Ising chain of seven spins with a mode that stretches one bond and shortens another

With Pauli matrices X, Y, Z, and no cut-off on the quanta, whose energy is the unit,
H = h + a†a + gV(a + a†), g = 0.5,
h = 0.5(X₁ + X₂ + X₃ + X₄ + X₅ + X₆ + X₇) − 0.5(Z₁Z₂ + Z₂Z₃ + Z₃Z₄ + Z₄Z₅ + Z₅Z₆ + Z₆Z₇),
V = Z₁Z₂ − Z₃Z₄.
Enclose the lowest energy E.

Bounds are rounded outwards (lower ones down, upper ones up). Gaps come from the printed numbers.

h has the lowest level −4.2834. With |A|² = A†A, dropping |a + gV|² leaves h − 0.25V² ≥ −4.731, where
V² = 2 − 2Z₁Z₂Z₃Z₄.
The bound ignores the commutators
C = [h, V] = −i(Y₁Z₂ + Z₁Y₂ − Y₃Z₄ − Z₃Y₄),
D = [V, C] = −2(X₁ + X₂ + X₃ + X₄),
C†C = 4 + 2(X₁X₂ + X₃X₄) − 2(Y₁Z₂Y₃Z₄ + Y₁Z₂Z₃Y₄ + Z₁Y₂Y₃Z₄ + Z₁Y₂Z₃Y₄).

Eigenstates have ⟨[H, Va]⟩ = ⟨(C − V)a − gV²⟩ = 0. Adding cg times this and its adjoint turns the square into |a + g(1 − c)V − gcC|², and leaves h − g²[(1 + c²)V² − c(1 − c)D + c²C†C]. Its lowest level, a lower bound on E for any c, is at least −4.603 at c = 0.1, −4.567 at 0.15, −4.549 at 0.2, −4.549 at 0.25 and −4.567 at 0.3 (near the best of eleven values tried, 70 ms in all). For c = 0.2 the operator is
h − 0.26V² + 0.04D − 0.01C†C = −0.56 + 0.42(X₁ + X₂ + X₃ + X₄) + 0.5(X₅ + X₆ + X₇) − 0.02(X₁X₂ + X₃X₄) − 0.5(Z₁Z₂ + Z₂Z₃ + Z₃Z₄ + Z₄Z₅ + Z₅Z₆ + Z₆Z₇) + 0.02(Y₁Z₂Y₃Z₄ + Y₁Z₂Z₃Y₄ + Z₁Y₂Y₃Z₄ + Z₁Y₂Z₃Y₄) + 0.52Z₁Z₂Z₃Z₄.

The adiabatic bound works with the coordinate q = (a + a†)/2 instead. The zero-point energy of an oscillator of frequency κ gives a†a ≥ (1 − κ²)q² − (1 − κ)/2, and what is left can be minimized at each q. The lowest level of h + qV is concave in q, so it lies above its chords, and its slope is at most 2 in size. At q = −1.2, −1, …, 1.2 it is at least −5.335, −5.02, −4.744, −4.525, −4.377, −4.299, −4.284, −4.325, −4.423, −4.582, −4.799, −5.066, −5.371. With κ = 0.5 the worst piece is −3.731 − 1.335q + 0.75q² − 0.25, at q ≈ 0.890, so E ≥ −4.576. A finer and wider grid gives −4.570 at κ = 0.5, and a coherent state at q = 0.1 gives E ≤ −4.286.

Ritz gives −4.404 with 1 quantum, −4.435 with 2 and −4.44637 with 4. From below, E ≥ x if every 128×128 pivot Fₙ = h + n − x − (n + 1)g²VFₙ₊₁⁻¹V is positive, where a completed square shows Fₙ ≥ n/2 for large n. With that and Ritz at 17 quanta, E is in [−4.4468026, −4.4468025] (0.3 s). Relative to the shift from h's level (≈ 0.163) the gaps are 174% (square), 63% (commutator) and 76% (adiabatic).

uncertified means | h | V² | D | C†C
lowest level at c = 0 | −4.18 | 2.19 | 6.64 | 5.76
at c = 0.2 | −4.19 | 2.15 | 6.39 | 5.64
Ritz state, with ⟨a†a⟩ ≈ 0.14 | −4.11 | 1.96 | 5.86 | 6.84

As g varies, with the lower bounds on the left:
g | square | commutator (c) | adiabatic (κ) | E | coherent state
0.125 | −4.306 | −4.296 (0.2) | −4.303 (0.97) | [−4.291, −4.290] | −4.283
0.25 | −4.377 | −4.336 (0.2) | −4.349 (0.88) | [−4.315, −4.314] | −4.283
0.375 | −4.511 | −4.412 (0.2) | −4.428 (0.75) | [−4.361, −4.360] | −4.284
0.5 | −4.731 | −4.549 (0.2) | −4.570 (0.5) | [−4.447, −4.446] | −4.286
0.75 | −5.549 | −5.221 (0.2) | −5.473 (0.1) | [−5.061, −5.060] | −5.001
1 | −6.996 | −6.747 (0.1) | −7.127 (0.05) | [−6.651, −6.650] | −6.640